Extended Bose–Hubbard model on the rectangular lattice at filling 1

Each site of the infinite rectangular lattice holds any number of bosons, n = b†b. A site has 2 horizontal bonds and 2 vertical bonds.
H = −Σ_horizontal K_ij − 2 Σ_vertical K_ij + 5 Σ_horizontal n_i n_j + 10 Σ_vertical n_i n_j + Σ u_i, with K_ij = b_i†b_j + h.c. and u = 20n(n − 1).
Bound e, the lowest energy per site at mean density ⟨n⟩ = 1.

Bounds and percentage ranges are rounded outwards (lower ends down, upper ends up). Gaps and other percentages come from the printed numbers.

Anderson's bound writes H as a sum of overlapping cluster Hamiltonians h, each at least its lowest level. A chemical potential handles the density: replacing u by v = u − 30n shifts e by −30. Each h conserves N = Σ n, so small N can be diagonalized (levels at or near the minimum are rounded down, to certified floors). For the tail of large N, h is bounded by a sum of one-site floors, since ±K_ij ≤ n_i + n_j, and n_i n_j ≥ 0.
A horizontal bond has h = −K₁₂ + 5n₁n₂ + (1/6)(v₁ + v₂). On |1, 1⟩, |2, 0⟩ (symmetrized) it is [−5, −2; −2, −10/3]. For N = 0…4 the lowest levels are 0, −6, −6.3334, −0.846, 10.438. For whole n the floor is (10/3)n² − (28/3)n ≥ 8n − 22 on each end, so h ≥ 8N − 44, which is at least −4 from N = 5 on.
A vertical bond has 2 times the h of a horizontal bond.
So e ≥ 30 − 6.3334 − 12.6668 ≥ 10.999.

For the star of bonds around a site, let h be 0.78u − 28.8n at the centre, plus the mean of 0.05u − 5.1n − K + 5n n_centre over its 2 horizontal neighbours, plus the mean of 0.17u − 12n − 2K + 10n n_centre over its 2 vertical neighbours. For N = 0…8 the lowest levels are 0, −28.906, −31.01, −31.704, −31.829, −31.8428, −31.208, −30.437, −29.537, and none is below −28.799 from there to N = 27. For whole n the floor is 15.6n² − 47.4n ≥ 5n − 42.4 on the centre, 0.5n² − 3.55n ≥ 5n − 36.45 on each of 2 tips and 1.7n² − 8.7n ≥ 5n − 27.6 on each of 2 tips, so h ≥ 5N − 170.5, which is at least −30.5 from N = 28 on. The stars add up to H with u replaced by u − 45.9n, so e ≥ 45.9 − 31.8428 ≥ 14.057.

Trial states bound e from above. The best Gutzwiller product of one-site states that was found has n = 1. On-site energy 0, neighbours' interaction 15 and hopping 0 give e ≤ 15.000. Products of clusters of 2 sites, holding 1/2 of the vertical bonds, give 14.738. Those of 4 sites, holding 3/4 of the vertical bonds, give 14.606. A pair gas starts from n = 1 everywhere, with energy 15. Exciting a bond to (|2, 0⟩ + |0, 2⟩)/√2 costs Δ = 35 and 30, with matrix element τ = 2 and 4 on horizontal and vertical bonds. Let ψ be the square root of a distribution that excites disjoint bonds with weight y² each, y = 0.054 and 0.13. As ψ ≥ 0 and no off-diagonal element of H is positive, other hops can be dropped, and a bond that is excited with probability w adds at most w(Δ − 2τ/y). The monomer–dimer recursion gives w ≥ 0.002710 and 0.01591. With 1 and 1 bonds per site that adds at most −0.607, so e ≤ 14.393.

In the table, a cluster's bonds first have equal weights within a class, each with its share of its ends. Then each u, n, K_ij and n_i n_j gets its own weight. The chemical potential is optimized for every entry. Sectors up to the listed N are certified one by one, on symmetric states, which hold the lowest level by Perron–Frobenius. An asterisk means that the tail's floor is reached, so a higher N could do better. The stars worked out above go to a higher N than their row, and prove more. Gaps from the reweighted bounds to 14.393 are relative to T = 1.18, the size of the retained hopping energy in the pair gas.
clusters | sites | N ≤ | states in the largest sector | e ≥ (equal) | e ≥ (reweighted) | gap | seconds
bonds | 2, 2 | 24 | 13 | 10.999 | 10.999 | 288% | 0.2
4-rings | 4 | 10 | 76 | 13.201 | 13.201 | 101% | 0.08
stars | 5 | 26 | 7840 | 13.794 | 14.056* | 29% | 9
two 4-rings on one bond | 6, 6 | 23 | 24752 | 13.645 | 14.015* | 32% | 24

For the stars, leaving the weights of n or of u unoptimized gives 13.920 or 13.795. With all weights free, also making equivalent sites agree on every P(n) up to n = 4 gives 14.059. Thus 14.059 ≤ e ≤ 14.393, and the Gutzwiller bound is too high by 51% to 80% of T.

With the hopping scaled by s, using reweighted 4-rings:
s | e ≥ | Gutzwiller e ≤ | its largest |⟨b⟩|
1/4 | 14.883 | 15.000 | 0
1/2 | 14.534 | 15.000 | 0
3/4 | 13.964 | 15.000 | 0
5/4 | 12.285 | 14.956 | 0.37
3/2 | 11.256 | 14.576 | 0.59
2 | 8.965 | 13.132 | 0.76
As e is concave in s, the true hopping energy at s = 1 is at least (8.965 − 14.393)/1 = −5.428 and at most (14.393 − 14.883)/0.75 < −0.653.